Ground state of a quantum graph with one independent loop and five Dirichlet ends

The wires are AB, AC, CD, DE, DI, EF, EG, FH, GI, HJ, HK, AO, CO, FO, GO, IO of length 1. On each, the Hamiltonian is −d²/dx². At an end marked O, ψ = 0. At the vertices A to K, ψ is continuous and its outgoing slopes add up to zero. Bound the lowest level λ₁.

Bounds are rounded outwards (lower ones down, upper ones up), and the tabulated energies are rounded up. Gaps come from the printed bounds.

The total length is 16, and cutting AB, FH, HJ or HK would isolate a part from O, so rearrangement onto an interval with one free end gives λ₁ ≥ π²/1024 ≥ 0.00963.

The torsion function w solves −w″ = 1. Its vertex values, named after the vertices, obey Σ(own − neighbour's)/ℓ = Σℓ/2, summed over a vertex's wires, of lengths ℓ:

6A − 2B − 2C = 3
−2A + 2B = 1
−2A + 6C − 2D = 3
−2C + 6D − 2E − 2I = 3
−2D + 6E − 2F − 2G = 3
−2E + 6F − 2H = 3
−2E + 6G − 2I = 3
−2F + 6H − 2J − 2K = 3
−2D − 2G + 6I = 3
−2H + 2J = 1
−2H + 2K = 1

So (A, B, C, D, E, F, G, H, I, J, K) = (1205, 1482, 1302, 1870, 2098, 2157, 1436, 3542, 1379, 3819, 3819)/554.

wire | ℓ | w, with x from the first end | maximum | ∫w | ∫w²
AB | 1 | 1205/554 + x − x²/2 | 2.675 at B | 2.5084 | 6.31
AC | 1 | 1205/554 + 187x/277 − x²/2 | 2.403 at x = 187/277 | 2.3460 | 5.51
CD | 1 | 651/277 + 845x/554 − x²/2 | 3.375 at D | 2.9461 | 8.77
DE | 1 | 935/277 + 505x/554 − x²/2 | 3.791 at x = 505/554 | 3.6646 | 13.44
DI | 1 | 935/277 − 107x/277 − x²/2 | 3.375 at D | 3.0156 | 9.16
EF | 1 | 1049/277 + 168x/277 − x²/2 | 3.971 at x = 168/277 | 3.9236 | 15.40
EG | 1 | 1049/277 − 385x/554 − x²/2 | 3.787 at E | 3.2729 | 10.83
FH | 1 | 2157/554 + 3x − x²/2 | 6.394 at H | 5.2268 | 27.84
GI | 1 | 718/277 + 110x/277 − x²/2 | 2.671 at x = 110/277 | 2.6239 | 6.89
HJ | 1 | 1771/277 + x − x²/2 | 6.894 at J | 6.7268 | 45.27
HK | 1 | 1771/277 + x − x²/2 | 6.894 at K | 6.7268 | 45.27
AO | 1 | 1205/554 − 464x/277 − x²/2 | 2.175 at A | 1.1709 | 1.77
CO | 1 | 651/277 − 1025x/554 − x²/2 | 2.350 at C | 1.2584 | 2.05
FO | 1 | 2157/554 − 940x/277 − x²/2 | 3.894 at F | 2.0301 | 5.39
GO | 1 | 718/277 − 1159x/554 − x²/2 | 2.592 at G | 1.3794 | 2.46
IO | 1 | 1379/554 − 551x/277 − x²/2 | 2.489 at I | 1.3279 | 2.28

For a positive function, the least value of −w″/w is a lower bound (Barta), so λ₁ ≥ 1/max w ≥ 0.1450. As a trial state, w gives λ₁ ≤ ∫w/∫w² ≈ 50.148/208.64, at most 0.2404.

Grounding one more vertex (ψ = 0 there) gives a lowest level of at most λ₂. The new torsion function peaks at 6.780 for A, 171/25 for B, 303/46 for C, 6 for D, 5 for E, 3 for F, 216/35 for G, 2.795 for H, 6.392 for I, 3.080 for J and 3.080 for K. With H grounded it has A = 41/20, B = 51/20, C = 21/10, D = 11/4, E = 51/20, F = 27/20, G = 41/20, I = 21/10, J = 1/2, K = 1/2 and peaks on DE, so Barta gives λ₂ ≥ 0.357.

With more digits, the energy of w is 50.14832/208.6423 ≈ 0.240355, and its variance is 16/208.6423 − 0.240355² ≈ 0.01892. Temple's bound is 0.240355 − 0.01892/(0.357 − 0.240355), so λ₁ ≥ 0.0781, no better than Barta's 0.1450. Each further step solves −v″ = w and replaces w by v. The table gives its energy and variance, and Temple's bound both with λ₂ ≥ 0.357 and with λ₂ ≥ 0.49, which an exact count of levels proves.

step | upper | variance | lower, with 0.357 | with 0.49 | smaller gap/upper | time so far
1 | 0.2404 | 0.01892 | 0.0781 | 0.1645 | 32% | <1 ms
2 | 0.2072 | 0.00210 | 0.1931 | 0.1997 | 3.6% | 3 ms
3 | 0.20103 | 0.00036 | 0.1987 | 0.1997 | 0.66% | 6 ms
4 | 0.199994 | 6.0×10⁻⁵ | 0.19961 | 0.19978 | 0.11% | 9 ms

With the bound on λ₂ at 2.45 times the last energy, this converges slowly. On a wire of length ℓ, a solution of energy k² is fixed by its end values, which allows an exact count. The number of levels below k² is Σ⌊kℓ/π⌋ plus the number of negative Gaussian pivots of the vertex matrix with diagonal Σ cot kℓ and off-diagonals −1/sin kℓ.

Here every kℓ is below π, so only the pivots count.

k | pivots, A to K | count
0.4469 | 6.26, 1.23, 4.81, 5.15, 5.22, 5.23, 5.03, 5.20, 3.30, 1.04, 0.00042 | 0
0.447 | 6.26, 1.23, 4.81, 5.15, 5.22, 5.23, 5.03, 5.19, 3.30, 1.04, −0.00014 | 1

The count alone gives 0.199719 ≤ λ₁ ≤ 0.199809. The iteration's best lower bound is sharper, so in all 0.19978 ≤ λ₁ ≤ 0.199809.